A Delsarte–Yudin test of the axes through a Reed–Solomon code of length 3 and dimension 3 over GF(5) as a ground state of 1/(r² + 2) on ℝP¹¹

N = 125 undirected axes in ℝ¹² act as classical particles. Two at an angle θ have the distance r = sin θ. The energy E sums 1/(r² + 2) over all 7750 pairs, and E₀ is its minimum. The candidate is the axes through the values of all polynomials of degree below 3 over GF(5) at 3 fixed points, with each symbol replaced by a vertex of a regular simplex in ℝ⁴ centred at 0 and the whole vector normalized.

Bounds are rounded outwards (lower ones down, upper ones up). Unlike other decimals, differences from a bound (also as percentages) use its printed value.

Words that differ in w places have the inner product 1 − (5/12)w. Any 3 symbols determine a word, so inclusion–exclusion counts its partners as 12 at w = 1, 48 at w = 2, 64 at w = 3. For axes these inner products are squared.

With t = cos²θ, a pair has f(t) = 1/(3 − t). The zonal polynomials of ℝP¹¹ are P₁ = (12t − 1)/11, P₂ = (224t² − 84t + 3)/143, P₃ = (384t³ − 288t² + 48t − 1)/143, P₄ = (12672t⁴ − 14784t³ + 5040t² − 504t + 7)/2431, P₅ = (512512t⁵ − 823680t⁴ + 443520t³ − 92400t² + 6300t − 63)/46189, … Decimals are calculated from unrounded values, and then rounded.
t | partners n | f | P₁ | P₂ | P₃ | P₄ | P₅
1/36 | 48 | 36/107 | −2/33 | 68/11583 | 29/34749 | −4987/3544398 | 0.0010766
1/16 | 64 | 16/47 | −1/44 | −1/104 | 31/4576 | −383/113152 | 0.0014292
49/144 | 12 | 144/383 | 37/132 | 229/92664 | −0.020169 | 0.0026636 | 0.0032848
So E/N = ½ Σ n f = 21.22426. The candidate's structure factors S_k = 1 + Σ n P_k are S₁ = 0, S₂ = 5375/7722, S₃ = 10375/8424, S₄ = 0.74780, S₅ = 1.1826, so it's a 1-design. Any configuration's S_k are sums of squares, and for h = Σ c_k P_k,
2E/N = 125c₀ − h(1) + Σ n (f − h) + Σ_(k≥1) c_k S_k.
A bound needs h ≤ f and c₁, c₂, … ≥ 0.

Interpolating f at its own 1/36, 1/36, 1/16, 1/16, 49/144, 49/144 gives Newton coefficients 36/107, 1296/11449, 20736/538103, 0.01311842, 0.004932254, 0.001854424, and h = 0.3433334 + 0.1166823 P₁ + 0.03112473 P₂ + 0.007024539 P₃ + 0.001332663 P₄ + 0.0001671259 P₅. It proves E₀/N ≥ 21.2085, and misses the candidate by (c₂S₂ + c₃S₃ + c₄S₄ + c₅S₅)/2 ≈ 0.0158.

In an ideal 2-design, the 124 partners would have Σt = 113/12, Σt² = 69/56. Radau quadrature puts them at 0 and the root of 1582t − 207, that is at 0, 0.1308, with weights 52.03, 71.97. Let h touch f nearby. The divided differences of f at 0, 1/5, 1/5 are
order 0: 1/3, 5/14, 5/14
order 1: 5/42, 25/196
order 2: 25/588
Newton's products expand as
t = 1/12 + (11/12) P₁
t(t − 1/5) = 1/840 + (77/480) P₁ + (143/224) P₂
So h = 33913/98784 + (935/8064) P₁ + (3575/131712) P₂. The slack f − h = (25/588)t(t − 1/5)²/(3 − t) is nonnegative on [0, 1). Hence E₀/N ≥ (125c₀ − h(1))/2 = (125 × 33913/98784 − 143/294)/2, and
21.2133 ≤ E₀/N ≤ 21.2243.

These bounds differ by 0.0110, which is 18% of the 0.0624 saved over random positions. Of the slack, 2.6% comes from t = 1/36, 5.0% from t = 1/16, 5.9% from t = 49/144 and 86.5% from S₂. The candidate is not a ground state: numerical descent reaches a verified E/N ≤ 21.2139, which is below the candidate's E/N by 0.0104, or 95% of the gap. So 21.2133 ≤ E₀/N ≤ 21.2139.

Lower degrees give 21.203 (degree 1, contacts at 0.076).